The magnetization curve of a spin-(½, 3/2) Heisenberg strip with two sites, two triangles and three squares per cell

Each cell n ∈ ℤ has spins aₙ and bₙ of lengths ½ and 3/2 (ħ = 1), and

H = H₀ − h Sᶻ_total, with H₀ = Σₙ [aₙ·bₙ + bₙ·aₙ₊₁ + aₙ·bₙ₊₁ + bₙ·aₙ₊₂ + 1.5 aₙ·aₙ₊₂].

Bound M, the ground state's Sᶻ per cell, for h ≥ 0.

Bounds on energies, M and h are rounded outwards (lower ones down, upper ones up). Widths come from the printed bounds.

Let e(h) be the ground-state energy per cell. At h = 3.75, the translates of

K = 0.65 a₁·b₁ + 0.35 a₂·b₂ + 0.35 b₁·a₂ + 0.65 b₂·a₃ + a₁·b₂ + b₁·a₃ + 1.5 a₁·a₃ − 1.36 aᶻ₁ − 1.03 aᶻ₂ − 1.36 aᶻ₃ − 1.875 bᶻ₁ − 1.875 bᶻ₂

add up to H. The lowest sectors of K begin at −5.042 for total Sᶻ = ½ (26 states), −7.1832 for 3/2 (20), −7.179 for 5/2 (12) and −6.766 for 7/2 (5). So e(3.75) ≥ −7.184.

Below, L ≤ e comes in the same way from clusters of up to eight spins, with optimized weights. These are separate certificates, which are not printed, and L(3.75) = −6.908 improves on the bound from K. A matrix-product state with ⟨H₀⟩ ≤ ε and magnetization m (both rounded safely) gives e ≤ U = ε − hm, rounded up. Reversing all spins shows that M ≥ 0 for h > 0. A ground state at h is a trial state at h′, so (h′ − h)M ≤ U(h) − L(h′), and the best h′ on each side gives the last column. A cluster certificate proves M = 2 for h > 9.001.

h | ε | m | U | L | proved M
0 | −3.1341 | 1 | −3.1341 | −3.181 | within ±1.01
0.75 | −3.1341 | 1 | −3.8841 | −3.915 | 0.937 to 1.008
1.5 | −3.1341 | 1 | −4.6341 | −4.661 | 0.968 to 1.011
2.25 | −3.1341 | 1 | −5.3841 | −5.408 | 0.979 to 1.016
3 | −3.1341 | 1 | −6.1341 | −6.157 | 0.986 to 1.032
3.75 | −3.1341 | 1 | −6.8841 | −6.908 | 0.98 to 1.33
4.5 | −2.1384 | 1.234 | −7.6914 | −7.87501 | 1.04 to 1.55
5.25 | −1.4088 | 1.3852 | −8.6811 | −9.00001 | 1.18 to 1.59
6 | −0.9292 | 1.4709 | −9.7546 | −10.12501 | 1.26 to 1.63
6.75 | −0.5913 | 1.524 | −10.8783 | −11.25001 | 1.33 to 1.67
7.5 | −0.0673 | 1.5973 | −12.047 | −12.37501 | 1.39 to 1.72
8.25 | 0.7422 | 1.6998 | −13.2811 | −13.50001 | 1.44 to 1.80
9 | 3.37501 | 2 | −14.62499 | −14.62501 | 1.49 to 2
9.75 | 3.375 | 2 | −16.125 | −16.125 | 2

The trial energy −3.1341 − h exceeds L(0) by at most 0.0469 and L(3.75) by at most 0.0239, so 1 − 0.0469/h ≤ M ≤ 1 + 0.0239/(3.75 − h) in between. For 0.9375 ≤ h ≤ 2.8125, this keeps M within 0.949 to 1.026, where 1 is 1/2 of saturation. The trial state at h = 0 has, averaged over n, ⟨aᶻₙ⟩ = −0.406, ⟨bᶻₙ⟩ = 1.406, ⟨aₙ·bₙ⟩ = −0.874, ⟨bₙ·aₙ₊₁⟩ = −0.874, ⟨aₙ·bₙ₊₁⟩ = −0.848, ⟨bₙ·aₙ₊₂⟩ = −0.848 and ⟨aₙ·aₙ₊₂⟩ = 0.207.

At h = 2.25, the rows 0.75 and 3.75 give (−3.915 + 5.3841)/1.5 ≤ M ≤ (−5.3841 + 6.908)/1.5. That interval depends on the cluster (a run of sites in the order a₁, b₁, a₂, …) as follows. The row a₁…a₃ beats the −7.184 of K on the same cluster, because K has simple weights in place of the optimal ones.

best of up to three clusters of each length, by the sum of both L | L(0.75) | L(3.75) | M(2.25) | width, as a part of saturation | time
a₁…a₃ | −4.312 | −7.183 | 0.71 to 1.20 | 25% | 0.07 s
a₁…b₃ | −4.164 | −7.166 | 0.81 to 1.19 | 19% | 0.3 s
a₁…a₄ | −4.056 | −6.915 | 0.88 to 1.03 | 7.5% | 0.7 s
first table (up to 8 spins) | −3.915 | −6.908 | 0.979 to 1.016 | 1.9% | 3 s

The rounded table can't prove an exactly flat plateau, but it limits how wide one can be. A state of magnetization M has ⟨H₀⟩ ≥ L + hM for every row of the first table. To be a ground state it must lie at or below every trial energy, which is possible only between the fields listed here for chosen values of M.

M | ⟨H₀⟩ ≥ | lowest h | highest h
0 | −3.181 | 0 | (−3.1341 + 3.181)/1 ≤ 0.05
1 | −3.157 | 0 | (−2.1384 + 3.157)/(1.234 − 1) ≤ 4.36